A moment hierarchy for spins 1 on a ring of 12

All 12 sites have spin s = 1. H = Σ J Sᵢ·Sⱼ over 12 bonds:
J = 1 on 1–2, 1–12, 2–3, 3–4, 4–5, 5–6, 6–7, 7–8, 8–9, 9–10, 10–11, 11–12
It has 531,441 states and 24 site symmetries. Enclose its ground-state energy E₀.

Bounds are rounded outwards (lower ones down, upper ones up). Gaps and percentages come from the printed bounds.

Luttinger–Tisza. The matrix J has det(x − J) = x²(x + 2)(x + 1)²(x − 1)²(x − 2)(x² − 3)². Its lowest eigenvalue is −2, so J + μ ⪰ 0 for μ = 2. Then H + ½Σ μSᵢ² is a sum of squares, and E₀ ≥ −½Σ μ s(s+1) = −½(12×2×2) ≥ −24.000. With s² instead, unentangled states have ⟨H⟩ ≥ −12.000.

Or split H into solvable pieces and their symmetry images, and add up the minima. S(A) sums the spins on the sites A:
  0.5 S₁·S(2,12) ≥ −0.5×1×(2 + 1) = −1.5 [12 images]
Pairs in several pieces get their full J: 2×0.5 = 1 on 1–2 (and pairs equivalent by symmetry). So E₀ ≥ −12×1.5 = −18. Luttinger–Tisza's optimum would make 0.5 S₁·S(2,12) ≈ −2.00, below its minimum.

Singlets on 1–12, 2–3, 4–5, 6–7, 8–9, 10–11 give E₀ ≤ −6×2 = −12.

Matrix-product states of spin 0 keeping 10, 30 and 100 multiplets (0.8 s) certify E₀ ≤ −16.865, −16.869 and −16.869. From below, minimize ⟨H⟩ over moments that obey ⟨O†O⟩ ≥ 0 for O in a growing span of operators, and two commutator conditions that any ground state meets. Quadratics are Sᵢ·Sⱼ, Sᵢ×Sⱼ and the symmetric traceless tensors SᵢᵃSⱼᵇ (also with i = j). Gaps are relative to the best trial energy, −16.869:
  the identity and the 12 spins, which is Luttinger–Tisza with the best μ (6 moments, <0.1 s): E₀ ≥ −24.000, gap 42%
  + quadratics on the 12 bonds (33 moments, <0.1 s): E₀ ≥ −17.369, gap 3.0%
  + quadratics on 24 pairs within distance 2 (64 moments, 0.1 s): E₀ ≥ −17.271, gap 2.4%
  + quadratics on all 66 pairs (126 moments, 0.2 s): E₀ ≥ −17.076, gap 1.2%
  + ⟨[H, Sᵢ·Sⱼ×Sₖ]⟩ = 0 (126 moments, 0.1 s): E₀ ≥ −17.067, gap 1.2%
  + ⟨[O†, [H, O]]⟩ ≥ 0 (126 moments, 0.4 s): E₀ ≥ −16.995, gap 0.75%
  + Sᵢ(Sⱼ·Sₖ) and Sᵢ·Sⱼ×Sₖ on connected sites (215 moments, 0.5 s): E₀ ≥ −16.916, gap 0.28%
So −1.4097 ≤ E₀/12 ≤ −1.4057. Entanglement gains at least −12 + 16.869 = 4.869, and the enclosure's width, 0.047, is 0.97% of that.

The quadratics gain 6.924 in reaching −17.076. That bound falls to −17.298 (3% of the gain lost) without Sᵢ·Sⱼ, falls to −19.545 (36% of the gain lost) without Sᵢ×Sⱼ and falls to −17.102 (under 1% of the gain lost) without the tensors.

Uncertified mean ⟨Sᵢ·Sⱼ⟩ in the last relaxation (trial state in brackets):
  distance 1: −1.410 (−1.406) on 12 pairs like 1–2
  distance 2: 0.777 (0.778) on 12 pairs like 1–3
  distance 3: −0.628 (−0.632) on 12 pairs like 1–4
  distance 4: 0.501 (0.504) on 12 pairs like 1–5
  distance 5: −0.455 (−0.462) on 12 pairs like 1–6
  distance 6: 0.430 (0.436) on 6 pairs like 1–7
The pieces' gap of 6.7% arises as the trial state's unrounded correlations give 0.5 S₁·S(2,12) ≈ −1.41 against −1.5.

With ⟨H⟩ at most the trial energy, quadratics and commutators certify that in any ground state ⟨Sᵢ·Sⱼ⟩, averaged over the 12 pairs like 1–3, is in [0.705, 0.829], out of [−2, 1]. Likewise S(S+1) ≤ 0.9, so the total spin is 0. As no loop is frustrated, Lieb–Mattis agrees.